Local energies for atoms coupled to cavities on a bow tie

The bonds ⟨ij⟩ are 1–2, 1–3, 2–3, 3–4, 3–5, 4–5. N bosonic excitations hop by −Σ t(bᵢ†bⱼ + bⱼ†bᵢ). On sites 1, 2, 4 and 5 a two-level atom holds at most one, at energy δ, and elsewhere a cavity holds any number, at energy 0. Enclose the lowest eigenvalue E₀ for
  (a) N = 6; t = 1; δ = 2
  (b) N = 6; t = 3 on 1–2, 4–5 and 1 elsewhere; δ = 0
  (c) N = 6; t = 1 on 1–2, 4–5 and 2 elsewhere; δ = 0

Bounds are rounded outwards (lower ones down, upper ones up). Percentages come from the rounded numbers as printed.

(a) Use the symmetric wavefunction ψ of the N positions, labelled by the sites' occupations. A hop from a site with n bosons then carries a factor n. No off-diagonal element is positive, so by Perron–Frobenius some ground state is nonnegative and has every symmetry. Up to the site permutations (1 4 2 5) and (1 2), the amplitudes (with their weights) are ψ₁ on 11400 (60), ψ₂ on 11310 (480), ψ₃ on 11211 (360), ψ₄ on 10500 (24), ψ₅ on 10410 (120), ψ₆ on 00600 (1). The weight w counts the configurations that share an amplitude, times N!/Π nᵢ!. H is symmetric for the squared norm Σ wψ², and ⟨H⟩ = Σ wψ(Hψ)/Σ wψ². On the amplitudes, H acts as
  (Hψ)₁ = 4ψ₁ − 8ψ₂ − 2ψ₄
  (Hψ)₂ = −ψ₁ + 5ψ₂ − 3ψ₃ − 2ψ₅
  (Hψ)₃ = −4ψ₂ + 8ψ₃
  (Hψ)₄ = −5ψ₁ + ψ₄ − 10ψ₅ − ψ₆
  (Hψ)₅ = −8ψ₂ − 2ψ₄ + 2ψ₅
  (Hψ)₆ = −24ψ₄
The row sums are −6, −1, 4, −15, −8, −24, so E₀ ≥ −24 (Gershgorin).

For any positive ψ, the lowest level is a weighted average of the entry-by-entry ratios Hψ/ψ, as the overlap of ψ with that nonnegative ground state shows. So the least ratio is a lower bound (Barta), while ⟨H⟩ is an upper bound. ψ = (1, 1, 1, 2, 1, 5) gives Hψ = (−8, −1, 4, −18, −10, −48), with ratios −8, −1, 4, −9, −10, −9.6. The least gives E₀ ≥ −10, and ⟨H⟩ = (−480 − 480 + 1440 − 864 − 1200 − 240)/(60 + 480 + 360 + 96 + 120 + 25) = −1824/1141 ≤ −1.5985.

ψ = (2, 1, 1, 5, 2, 15) gives Hψ = (−10, −4, 4, −40, −14, −120), with ratios −5, −4, 4, −8, −7, −8. The least gives E₀ ≥ −8, and ⟨H⟩ = (−1200 − 1920 + 1440 − 4800 − 3360 − 1800)/(240 + 480 + 360 + 600 + 480 + 225) = −776/159 ≤ −4.8805.

ψ = (6, 2, 1, 23, 7, 81) gives Hψ = (−38, −13, 0, −158, −48, −552), with ratios of about −6.33, −6.5, 0, −6.87, −6.86, −6.81. The least gives E₀ ≥ −158/23 ≥ −6.8696, and ⟨H⟩ = (−13680 − 12480 − 87216 − 40320 − 44712)/(2160 + 1920 + 360 + 12696 + 5880 + 6561) ≤ −6.7081.

Hence −6.8696 ≤ E₀ ≤ −6.7081, a gap of 2.4% of the trial energy's depth below the best unsymmetrized configuration (at 0). Numerically (uncertified) E₀ ≈ −6.7548, so the lower bound has 71% of the slack.

(b) Now
  (Hψ)₁ = −8ψ₂ − 2ψ₄
  (Hψ)₂ = −ψ₁ − 3ψ₂ − 3ψ₃ − 2ψ₅
  (Hψ)₃ = −4ψ₂
  (Hψ)₄ = −5ψ₁ − 3ψ₄ − 10ψ₅ − ψ₆
  (Hψ)₅ = −8ψ₂ − 2ψ₄ − 6ψ₅
  (Hψ)₆ = −24ψ₄
The row sums are −10, −9, −4, −19, −16, −24, so E₀ ≥ −24.

ψ = (1, 1, 1, 3, 2, 6) gives Hψ = (−14, −11, −4, −40, −26, −72), with ratios of about −14, −11, −4, −13.33, −13, −12. The least gives E₀ ≥ −14, and ⟨H⟩ = (−840 − 5280 − 1440 − 2880 − 6240 − 432)/(60 + 480 + 360 + 216 + 480 + 36) = −713/68 ≤ −10.4852.

ψ = (3, 2, 1, 10, 6, 20) gives Hψ = (−36, −24, −8, −125, −72, −240), with ratios −12, −12, −8, −12.5, −12, −12. The least gives E₀ ≥ −25/2 = −12.5, and ⟨H⟩ = (−6480 − 23040 − 2880 − 30000 − 51840 − 4800)/(540 + 1920 + 360 + 2400 + 4320 + 400) = −5952/497 ≤ −11.9758.

ψ = (10, 6, 2, 34, 19, 68) gives Hψ = (−116, −72, −24, −410, −230, −816), with ratios of about −11.6, −12, −12, −12.06, −12.11, −12. The least gives E₀ ≥ −230/19 ≥ −12.1053, and ⟨H⟩ = (−69600 − 207360 − 17280 − 334560 − 524400 − 55488)/(6000 + 17280 + 1440 + 27744 + 43320 + 4624) ≤ −12.0377.

Hence −12.1053 ≤ E₀ ≤ −12.0377, a gap of 0.56% of the trial energy's depth below the best unsymmetrized configuration (at 0). Numerically E₀ ≈ −12.0391, so the lower bound has 98% of the slack.

(c) Now
  (Hψ)₁ = −16ψ₂ − 4ψ₄
  (Hψ)₂ = −2ψ₁ − ψ₂ − 6ψ₃ − 4ψ₅
  (Hψ)₃ = −8ψ₂
  (Hψ)₄ = −10ψ₁ − ψ₄ − 20ψ₅ − 2ψ₆
  (Hψ)₅ = −16ψ₂ − 4ψ₄ − 2ψ₅
  (Hψ)₆ = −48ψ₄
The row sums are −20, −13, −8, −33, −22, −48, so E₀ ≥ −48.

ψ = (2, 1, 1, 3, 2, 6) gives Hψ = (−28, −19, −8, −75, −32, −144), with ratios −14, −19, −8, −25, −16, −24. The least gives E₀ ≥ −25, and ⟨H⟩ = (−3360 − 9120 − 2880 − 5400 − 7680 − 864)/(240 + 480 + 360 + 216 + 480 + 36) = −2442/151 ≤ −16.1721.

ψ = (2, 1, 1, 5, 2, 12) gives Hψ = (−36, −19, −8, −89, −40, −240), with ratios −18, −19, −8, −17.8, −20, −20. The least gives E₀ ≥ −20, and ⟨H⟩ = (−4320 − 9120 − 2880 − 10680 − 9600 − 2880)/(240 + 480 + 360 + 600 + 480 + 144) = −1645/96 ≤ −17.1354.

ψ = (9, 4, 2, 24, 10, 63) gives Hψ = (−160, −74, −32, −440, −180, −1152), with ratios of about −17.78, −18.5, −16, −18.33, −18, −18.29. The least gives E₀ ≥ −37/2 = −18.5, and ⟨H⟩ = (−86400 − 142080 − 23040 − 253440 − 216000 − 72576)/(4860 + 7680 + 1440 + 13824 + 12000 + 3969) ≤ −18.1284.

Hence −18.5 ≤ E₀ ≤ −18.1284, a gap of 2.0% of the trial energy's depth below the best unsymmetrized configuration (at 0). Numerically E₀ ≈ −18.1385, so the lower bound has 97% of the slack.